Handy–Bessis bounds for a superconducting island with Josephson energy −25 cos φ − 3 cos 2φ − 2.4 cos 4φ

A superconducting island has H = 4n² + V in units of its charging energy e²/2C, with V = −25 cos φ − 3 cos 2φ − 2.4 cos 4φ. The phase φ has period 2π, and n = −i d/dφ counts Cooper pairs, with no cut-off. V has a local minimum of −30.4 at φ = 0; a local minimum of 19.6 at φ = π; local maxima of 21.4 at φ ≈ ±2.59. Bound the lowest level, E₀.

Bounds, including derived ones, are rounded outwards (lower ones down, upper ones up). Widths come from the printed numbers.

The lowest state has no node, so cₜ = ∫ψ cos tφ dφ are the moments of a positive measure. For a test function h, (H − E)h = R with
  R = −4h″ + (−25 cos φ − 3 cos 2φ − 2.4 cos 4φ − E)h.
At E = E₀, ∫Rψ dφ = 0. Taking h = cos tφ gives
  −1.2cₜ₊₄ − 1.5cₜ₊₂ − 12.5cₜ₊₁ + [4t² − E]cₜ − 12.5cₜ₋₁ − 1.5cₜ₋₂ − 1.2cₜ₋₄ = 0
With c₀ = 1, in terms of E, c₁, c₂ and c₃,
  c₄ = (−5E − 125c₁ − 15c₂)/12
  c₅ = (−125 + 25c₁ − 10Ec₁ − 125c₂ − 27c₃)/12
  c₆ = (−60 + 25E + 125c₁ + 667c₂ − 40Ec₂ − 500c₃)/48
  c₇ = (1875 + 625E + 14926c₁ + 150Ec₁ + 2250c₂ + 4725c₃ − 120Ec₃)/144
  c₈ = (62824 − 13175E + 200E² − 334375c₁ + 10000Ec₁ + 13375c₂ + 1200Ec₂ + 15000c₃)/576

Their Toeplitz matrix must be positive. Where that fails, some h has R > 0, which the integral above forbids at E₀. At E = −26,
  h = 2 + cos 2φ
  h″ = −4 cos 2φ
  R = 50.5 − 62.5 cos φ + 34.8 cos 2φ − 12.5 cos 3φ − 6.3 cos 4φ − 1.2 cos 6φ
R is positive, with minimum 2.8 at φ = 0. As h > 0 too, the local energy E + R/h exceeds E, and E₀ > −26 (Barta).
At E = −20.4,
  h = 59.9 + 65 cos φ + 45 cos 2φ + 8 cos 3φ + 7 cos 4φ + cos 6φ
  h″ = −65 cos φ − 180 cos 2φ − 72 cos 3φ − 112 cos 4φ − 36 cos 6φ
  R = 333.56 − 593.1 cos φ + 480.1 cos 2φ − 374.3 cos 3φ + 278.04 cos 4φ − 190 cos 5φ + 99.9 cos 6φ − 22.1 cos 7φ − 9.9 cos 8φ − 1.2 cos 10φ
R is positive, with minimum 1.0 at φ = 0. Also h > 0, so E₀ > −20.4.
At E = −18.6,
  h = −2 − 16 cos φ − 4 cos 2φ − 2 cos 3φ − cos 4φ
  h″ = 16 cos φ + 16 cos 2φ + 18 cos 3φ + 16 cos 4φ
  R = 170 − 232.2 cos φ + 98.9 cos 2φ − 3.5 cos 3φ − 46.8 cos 4φ + 34.7 cos 5φ + 6.3 cos 6φ + 2.4 cos 7φ + 1.2 cos 8φ
R is positive, with minimum 1.2 at φ ≈ ±0.461. Here h changes sign at φ ≈ ±1.47. Kept only where h < 0, so that hR < 0, the test function is a trial state of energy below E, so E₀ < −18.6.
At E = −20.1,
  h = −40 − 83 cos φ − 33 cos 2φ − 11 cos 3φ − 6 cos 4φ − cos 6φ
  h″ = 83 cos φ + 132 cos 2φ + 99 cos 3φ + 96 cos 4φ + 36 cos 6φ
  R = 290.2 − 433.6 cos φ + 153.5 cos 2φ + 94.5 cos 3φ − 220.1 cos 4φ + 203.6 cos 5φ − 115.5 cos 6φ + 25.7 cos 7φ + 8.7 cos 8φ + 1.2 cos 10φ
R is positive, with minimum 1.6 at φ ≈ ±0.283. Here h changes sign at φ ≈ ±1.85, so E₀ < −20.1.
The table has the best bounds found as more moments are used, each with an exactly checked h. Diagonalization guides the search for E. The interval's width is relative to the first excitation energy, E₁ − E₀ ≈ 16.3.

moments up to | largest parity block | E₀ | width | seconds
harmonic 4 | 3 | [−30.5, 21.5] | 3.2 | 0.02
harmonic 6 | 4 | [−24.2, −12.0] | 0.75 | 0.02
harmonic 8 | 5 | [−21.2, −19.1] | 0.13 | 0.03
harmonic 10 | 6 | [−20.38, −20.15] | 0.014 | 0.04
harmonic 12 | 7 | [−20.280, −20.261] | 0.0012 | 0.06
harmonic 14 | 8 | [−20.2712, −20.2699] | 8.0×10⁻⁵ | 0.05
harmonic 16 | 9 | [−20.270616, −20.270549] | 4.1×10⁻⁶ | 0.06
harmonic 20 | 11 | [−20.2705831, −20.2705829] | 1.2×10⁻⁸ | 0.09

Let E* be the lowest level for V = −12.5 cos φ − 3 cos 2φ − 2.4 cos 4φ. With test functions h,
  R = −4h″ + (−12.5 cos φ − 3 cos 2φ − 2.4 cos 4φ − E)h
  −1.2cₜ₊₄ − 1.5cₜ₊₂ − 6.25cₜ₊₁ + [4t² − E]cₜ − 6.25cₜ₋₁ − 1.5cₜ₋₂ − 1.2cₜ₋₄ = 0
  c₄ = (−10E − 125c₁ − 30c₂)/24
  c₅ = (−125 + 50c₁ − 20Ec₁ − 125c₂ − 54c₃)/24
  c₆ = (−120 + 50E + 125c₁ + 1334c₂ − 80Ec₂ − 500c₃)/96
At E = −9.54,
  h = 131 + 166 cos φ + 66 cos 2φ + 20 cos 3φ + 8 cos 4φ + 2 cos 5φ + cos 6φ
  h″ = −166 cos φ − 264 cos 2φ − 180 cos 3φ − 128 cos 4φ − 50 cos 5φ − 36 cos 6φ
  R = 103.64 − 107.76 cos φ + 37.74 cos 2φ − 2.9 cos 3φ + 35.92 cos 4φ − 66.37 cos 5φ + 49.84 cos 6φ − 33.25 cos 7φ − 11.1 cos 8φ − 2.4 cos 9φ − 1.2 cos 10φ
R is positive, with minimum 2.2 at φ = 0. Also h > 0, so E* > −9.54.
At E = −9.23,
  h = −111.5 − 170 cos φ − 60 cos 2φ − 20 cos 3φ − 7 cos 4φ − 2 cos 5φ − cos 6φ
  h″ = 170 cos φ + 240 cos 2φ + 180 cos 3φ + 112 cos 4φ + 50 cos 5φ + 36 cos 6φ
  R = 131.755 − 168.95 cos φ + 91.9 cos 2φ − 23.85 cos 3φ − 16.01 cos 4φ + 65.54 cos 5φ − 58.23 cos 6φ + 33.25 cos 7φ + 9.9 cos 8φ + 2.4 cos 9φ + 1.2 cos 10φ
R is positive, with minimum 2.6 at φ ≈ ±0.435. Here h changes sign at φ ≈ ±2.35, so E* < −9.23.
Moments up to harmonic 20 put E* in [−9.3874350, −9.3874348], and E* − E₀ in [10.8831479, 10.8831483].